Levels of a harmonic trap with a Gaussian dimple, bounded by its classical partition function

In the continuum in three dimensions, H = −½∇² + V(r) (ħ = 1, unit mass), with V(r) = r²/2 − 5e^(−0.5r²). Bound the lowest level E for ℓ = 0, 1, 2, 3, 4, 6 and 8, from integrals of the Boltzmann factor e^(−tV). Errors, in brackets, are relative to the kinetic energy.

Bounds are rounded outwards (lower ones down, upper ones up). Errors come from the printed numbers, unless stated otherwise.

Dividing out r^ℓ makes each of these levels a ground state in D = 3 + 2ℓ dimensions. There the classical partition function is Z = cJ/(0.5t)^(D/2), with J = ∫r^(D−1) e^(−tV) dr and c = 2^(1−D)/Γ(D/2). Golden–Thompson gives e^(−tE) ≤ Z for every t (Symanzik's bound). One can instead bound the kinetic energy by the density's entropy (log-Sobolev), and then use Gibbs' variational principle. That raises the bound to E ≥ (D ln(e/2) − ln Z)/t, which is exact for an oscillator. For comparison, Hardy's inequality gives E ≥ min[V + 0.125(D − 2)²/r²]. From above, ψ = e^(−tV/2) has the energy ⟨V⟩ + 0.125t²⟨V′²⟩, where V′ = r + 5r e^(−0.5r²). Integrals are enclosed in interval arithmetic, and errors are measured from the middle of a validated node count's interval.

For ℓ = 0, D = 3, c = 1/(2√π) and −1.7096 < E < −1.7095, with a kinetic energy near 1.46.
- Hardy's inequality gives the minimum of V + 0.125/r², at r ≈ 0.46, so E ≥ −3.81 (144%).
- Symanzik, at t = 1.3: J ≈ 49.14 and ln Z ≈ 3.275, so E ≥ −2.52 (56%).
- Log-Sobolev, at t = 1.06: J ≈ 21.709, so tE is at least about 0.9206 − 2.7645, and E ≥ −1.740 (2.1%). Numerically, Gibbs' step causes 80% of the unrounded error.
- The trial state, at t = 1.1: ⟨V⟩ ≈ −3.2593 and ⟨V′²⟩ ≈ 10.8884, so E ≤ −1.612 (6.7%).

The log-Sobolev bound in the other sectors:
ℓ | c | t | J | ln Z | lower
1 | 1/(12√π) | 1.2 | 22.822 | 1.3475 | 0.155 (3.0%)
2 | 1/(120√π) | 1.3 | 36.550 | −0.2534 | 1.847 (3.5%)
3 | 1/(1680√π) | 1.5 | 83.49 | −2.280 | 3.36 (3.5%)
4 | 1/(30240√π) | 1.6 | 233.81 | −4.2075 | 4.739 (2.7%)
6 | 1/(17297280√π) | 1.8 | 3390.5 | −8.3195 | 7.179 (1.1%)
8 | 1/(17643225600√π) | 1.9 | 121370 | −11.9721 | 9.369 (0.31%)

The other two lower bounds, the trial state's upper bound, and the true level with its uncertified kinetic energy:
ℓ | Hardy | Symanzik | trial state | E between | ⟨T⟩
1 | −1.57 (82%) | −1.03 (57%) | 0.43 (9.6%) | 0.2207 and 0.2208 | 2.18
2 | 0.44 (55%) | 0.36 (58%) | 2.25 (11%) | 1.9420 and 1.9421 | 2.71
3 | 2.21 (40%) | 1.62 (59%) | 3.81 (11%) | 3.469 and 3.470 | 3.11
4 | 3.75 (31%) | 2.78 (60%) | 5.15 (9.2%) | 4.8320 and 4.8321 | 3.44
6 | 6.26 (23%) | 4.83 (58%) | 7.41 (4.5%) | 7.2243 and 7.2244 | 4.13
8 | 8.42 (20%) | 6.64 (56%) | 9.456 (1.4%) | 9.3844 and 9.3845 | 4.94

Hardy beats Symanzik for ℓ = 2, 3, 4, 6 and 8, but never beats log-Sobolev here.